Order of two Bloch levels at X in a tetragonal lattice with space group P4₂mc

A particle in the infinite continuum has H = −∇² + V, with

V = −0.3 C₁ + 0.2 C₂ + 0.2 C₃
C₁ = cos x + cos y
C₂ = cos x cos z − cos y cos z
C₃ = sin 2z

The coordinates are the phases bᵢ·r of the cell's reciprocal basis, so ∇² = ∂x² + ∂y² + 0.75∂z², with energies in units of ħ²b₁²/2m. Reciprocal vectors G = (h, j, l) have integer entries, and |G|² = h² + j² + 0.75l².

At Bloch vector k = (1/2, 0, 0), sector A is even under (x, y, z) → (−x, y, z) and (x, −y, z). Sector B is even under (x, −y, z), and odd under (−x, y, z). Bound their lowest levels, E_A and E_B, and Δ = E_B − E_A.

Bounds are rounded outwards (lower ones down, upper ones up). Percentages, and bounds on Δ for this V, come from the printed numbers.

Term by term V ≥ −(0.3×2 + 0.2×2 + 0.2×1) = −1.2, and subdividing the cell proves V ≥ v = −0.801.

Sector A has symmetrized waves of kinetic energy 0.25, 1, 1, …, of which twelve are needed.

function | kinetic energy t | mean square
f₁ = cos(x/2) | 0.25 | 1/2
f₂ = cos(x/2) cos z | 1 | 1/4
f₃ = cos(x/2) cos y | 1.25 | 1/4
f₄ = cos(x/2) cos y cos z | 2 | 1/8
f₅ = cos(3x/2) | 2.25 | 1/2
f₆ = cos(3x/2) cos z | 3 | 1/4
f₇ = cos(3x/2) cos y | 3.25 | 1/4
f₈ = cos(x/2) sin 2z | 3.25 | 1/4
f₉ = cos(3x/2) cos y cos z | 4 | 1/8
f₁₀ = cos(x/2) cos 2y | 4.25 | 1/4
f₁₁ = cos(x/2) cos y sin 2z | 4.25 | 1/8
f₁₂ = cos(x/2) cos 2y cos z | 5 | 1/8

C₁f₁ = (1/2) f₁ + f₃ + (1/2) f₅
C₂f₁ = (1/2) f₂ − f₄ + (1/2) f₆
C₃f₁ = f₈
Vf₁ = −0.15 f₁ + 0.1 f₂ − 0.3 f₃ − 0.2 f₄ − 0.15 f₅ + 0.1 f₆ + 0.2 f₈
C₁f₃ = (1/2) f₁ + (1/2) f₃ + (1/2) f₇ + (1/2) f₁₀
C₂f₃ = −(1/2) f₂ + (1/2) f₄ + (1/2) f₉ − (1/2) f₁₂
C₃f₃ = f₁₁
Vf₃ = −0.15 f₁ − 0.1 f₂ − 0.15 f₃ + 0.1 f₄ − 0.15 f₇ + 0.1 f₉ − 0.15 f₁₀ + 0.2 f₁₁ − 0.1 f₁₂

So f₁ has energy θ = 0.25 − 0.15 = 0.1, and squared couplings (after normalization) w₂ = 0.1²/2 = 0.005, w₃ = 0.3²/2 = 0.045, w₄ = 0.2²/4 = 0.01, w₅ = 0.15² = 0.0225, w₆ = 0.1²/2 = 0.005 and w₈ = 0.2²/2 = 0.02. Orthogonal to f₁ and f₃, H ≥ t + v ≥ 1 − 0.801 = 0.199. So E = 0.01 is a lower bound if the Schur complement of H − E on f₁ and f₃ is nonnegative. Each other function lowers that by at most the product of its couplings over t + v − E, which leaves 1/2 × [[a, b], [b, c]], with
a = 0.09 − 0.005/0.189 − 0.01/1.189 − 0.0225/1.439 − 0.005/2.189 − 0.02/2.439 ≥ 0.029
c = 0.545 − 0.005/0.189 − 0.0025/1.189 − 0.01125/2.439 − 0.0025/3.189 − 0.02125/3.439 − 0.0025/4.189 ≥ 0.5042
|b| = |−0.15 + 0.005/0.189 + 0.005/1.189| ≤ 0.1194
As a > 0 and ac ≥ b², E_A ≥ 0.01. From above, f₁ + u f₃ has energy (0.1 − 0.3 u + 0.55 u²)/(1 + 0.5 u²), and u = 0.29 gives E_A ≤ 0.057.

Sector B starts at t = 0.25, 1, 1, …, of which twelve are needed.

function | t | mean square
g₁ = sin(x/2) | 0.25 | 1/2
g₂ = sin(x/2) cos z | 1 | 1/4
g₃ = sin(x/2) cos y | 1.25 | 1/4
g₄ = sin(x/2) cos y cos z | 2 | 1/8
g₅ = sin(3x/2) | 2.25 | 1/2
g₆ = sin(3x/2) cos z | 3 | 1/4
g₇ = sin(3x/2) cos y | 3.25 | 1/4
g₈ = sin(x/2) sin 2z | 3.25 | 1/4
g₉ = sin(3x/2) cos y cos z | 4 | 1/8
g₁₀ = sin(x/2) cos 2y | 4.25 | 1/4
g₁₁ = sin(x/2) cos y sin 2z | 4.25 | 1/8
g₁₂ = sin(x/2) cos 2y cos z | 5 | 1/8

C₁g₁ = −(1/2) g₁ + g₃ + (1/2) g₅
C₂g₁ = −(1/2) g₂ − g₄ + (1/2) g₆
C₃g₁ = g₈
Vg₁ = 0.15 g₁ − 0.1 g₂ − 0.3 g₃ − 0.2 g₄ − 0.15 g₅ + 0.1 g₆ + 0.2 g₈
C₁g₃ = (1/2) g₁ − (1/2) g₃ + (1/2) g₇ + (1/2) g₁₀
C₂g₃ = −(1/2) g₂ − (1/2) g₄ + (1/2) g₉ − (1/2) g₁₂
C₃g₃ = g₁₁
Vg₃ = −0.15 g₁ − 0.1 g₂ + 0.15 g₃ − 0.1 g₄ − 0.15 g₇ + 0.1 g₉ − 0.15 g₁₀ + 0.2 g₁₁ − 0.1 g₁₂

Here θ = 0.25 + 0.15 = 0.4, and w₂ = 0.1²/2 = 0.005, w₃ = 0.3²/2 = 0.045, w₄ = 0.2²/4 = 0.01, w₅ = 0.15² = 0.0225, w₆ = 0.1²/2 = 0.005 and w₈ = 0.2²/2 = 0.02. Keeping g₁ and g₃, with E = 0.146 below 1 − 0.801:
a = 0.254 − 0.005/0.053 − 0.01/1.053 − 0.0225/1.303 − 0.005/2.053 − 0.02/2.303 ≥ 0.1217
c = 0.627 − 0.005/0.053 − 0.0025/1.053 − 0.01125/2.303 − 0.0025/3.053 − 0.02125/3.303 − 0.0025/4.053 ≥ 0.5175
|b| = |−0.15 − 0.005/0.053 − 0.005/1.053| ≤ 0.2491
As a > 0 and ac ≥ b², E_B ≥ 0.146. From above, g₁ + u g₃ has energy (0.4 − 0.3 u + 0.7 u²)/(1 + 0.5 u²), and u = 0.29 gives E_B ≤ 0.357.

So far 0.089 ≤ Δ ≤ 0.347, which already puts A lower. Now let P project on a sector's n functions of least kinetic energy, listed above or not. Ritz's upper bound ignores the rest. Schur's lower bound keeps the couplings to them, but lowers V to −0.801 among them. Aronszajn's lowers W = V + 0.801 ≥ 0 to WP(PWP)⁻¹PW, and also bounds the second level, which Temple's inequality needs.

sector | n | Ritz (upper) | Schur | Aronszajn | Temple | (upper − best lower)/splitting | time
A | 1 | 0.10 | −0.05 | −0.03 | −0.99 | 45% | 17 ms
A | 3 | 0.10 | −0.03 | −0.01 | −0.13 | 38% | 26 ms
A | 7 | 0.041 | 0.028 | 0.028 | −0.006 | 4.5% | 16 ms
A | 17 | 0.03116 | 0.03092 | 0.03093 | 0.02948 | 0.080% | 18 ms
A | 38 | 0.0309640 | 0.0309579 | 0.0309580 | 0.0308783 | 0.0021% | 32 ms
A | 88 | 0.03095838 | 0.03095836 | 0.03095836 | 0.03095829 | 7.0×10⁻⁶% | 62 ms
B | 1 | 0.40 | 0.13 | 0.15 | no bound | 87% | 16 ms
B | 3 | 0.40 | 0.17 | 0.20 | −0.05 | 70% | 16 ms
B | 7 | 0.327 | 0.314 | 0.314 | 0.285 | 4.5% | 20 ms
B | 17 | 0.31813 | 0.31775 | 0.31776 | 0.31559 | 0.13% | 22 ms
B | 38 | 0.3178210 | 0.3178160 | 0.3178161 | 0.3177514 | 0.0017% | 36 ms

Hence 0.28685772 ≤ Δ ≤ 0.28686264, and A is lower. Among all the levels at this k (uncertified), E_A is band 1 and E_B is band 2.

First-order perturbation theory gives Δ = 0.3. Second order gives 0.1 − 0.005/0.75 − 0.045/1 − 0.01/1.75 − 0.0225/2 − 0.005/2.75 − 0.02/3 ≈ 0.0229 for A, which is provably too low, by about 2.8% of |Δ|. For B it gives 0.4 − 0.005/0.75 − 0.045/1 − 0.01/1.75 − 0.0225/2 − 0.005/2.75 − 0.02/3 ≈ 0.3229, which is provably too high, by about 1.8% of |Δ|.

By Hellmann–Feynman, ⟨C⟩ is a level's slope in that term's amplitude. The means in the converged states are uncertified, and the last column is proved.

term | mean in f₁ | in state A | in g₁ | in state B | Δ without the term
C₁ | 1/2 | 0.83 | −1/2 | −0.12 | [−0.000001, 0.000001]
C₂ | 0 | −0.09 | 0 | −0.20 | [0.298, 0.299]
C₃ | 0 | −0.07 | 0 | −0.07 | [0.287, 0.288]